Inner projections for two particles on a sphere around a magnetic monopole, with van der Waals repulsion

Two charged particles on a sphere that is pierced evenly by one flux quantum have H = ½(π₁² + π₂²) + V, with V = 100/r⁶ along the chord r, for unit radius. The π are kinetic momenta, every Landau level is kept, and there is no Zeeman term. E is the lowest level with total angular momentum 0, whose states are spatially antisymmetric.

Bounds are rounded outwards (lower ones down, upper ones up). Gaps come from the printed numbers.

Write the state as f(r) times the free state in the lowest Landau level. On f, H = 1/2 + K + V, and means ⟨…⟩ have the weight r³ on [0, 2]. Here Krᵏ = ¼k(k + 4) rᵏ − k(k + 2) rᵏ⁻², so Kr = −3/r + (5/4)r and Kr² = −8 + 3r². Its levels are 0, 3, 8, 15, … ⟨Krᵏ⟩ = 0 and ⟨r⟩ = 8/5 give ⟨r⁻¹⟩ = 2/3, ⟨r²⟩ = 8/3, ⟨r³⟩ = 32/7, ⟨r⁴⟩ = 8, ⟨r⁵⟩ = 128/9, ⟨r⁶⟩ = 128/5, ⟨r⁷⟩ = 512/11, ⟨r⁸⟩ = 256/3, ⟨r⁹⟩ = 2048/13 and ⟨r¹⁰⟩ = 2048/7.

Schwarz's inequality gives V ≥ |g⟩⟨g|/⟨g²/V⟩ for any g. Choosing g = (K − ε)f makes this weaker repulsion solvable: it lifts as many of K's levels above ε as the quadratic form G = ⟨fg⟩ + ⟨g²/V⟩ has negative directions. Try f = 1, with Kf = 0 and 1/V = r⁶/100:
⟨r⁶f²⟩ = ⟨r⁶⟩ = 128/5.
So G = (32/125)ε² − ε, negative from 0 to 3.906. K's next level is 3, so this proves only E − 1/2 ≥ 3.

At ε = 3.699, two levels must be lifted:
f = 1 − 0.1856r − 0.1988r²
g = 0.5568/r − 2.1086 + 0.4545344r + 0.1389612r²
⟨fg⟩ ≈ −0.1530
⟨g²/V⟩ ≈ 0.07020;
f = 1 − 2.527r + 1.418r²
g = 7.581/r − 15.043 + 6.188623r − 0.991182r²
⟨fg⟩ ≈ −2.128988
⟨g²/V⟩ ≈ 2.128905.
G ≈ [[−0.08280, −4.69×10⁻⁶], [−4.69×10⁻⁶, −0.000083]] is negative definite, so E − 1/2 ≥ 3.699. Bazley's projection on 1, 2, 4, 8 and 16 of K's eigenfunctions gives 3.000, 3.592, 3.7389, 3.740593 and 3.740613152.

Building f from the first n of 1, r, r², …, with Rayleigh–Ritz in r², r³, r⁴, …, encloses E − 1/2. Gaps are relative to V's shift of this level, about 3.74.
n | lower | upper | gap | time
2 | 2.99 | 3.98 | 26% | 10 ms
3 | 3.699 | 3.750 | 1.4% | 10 ms
4 | 3.737 | 3.750 | 0.35% | 20 ms
6 | 3.74035 | 3.74122 | 0.023% | 20 ms
8 | 3.740583 | 3.740668 | 0.0023% | 30 ms
12 | 3.7406126 | 3.7406137 | 2.9×10⁻⁵% | 60 ms
16 | 3.740613154 | 3.740613165 | 2.9×10⁻⁷% | 0.099 s
So 4.240613154 ≤ E ≤ 4.240613165.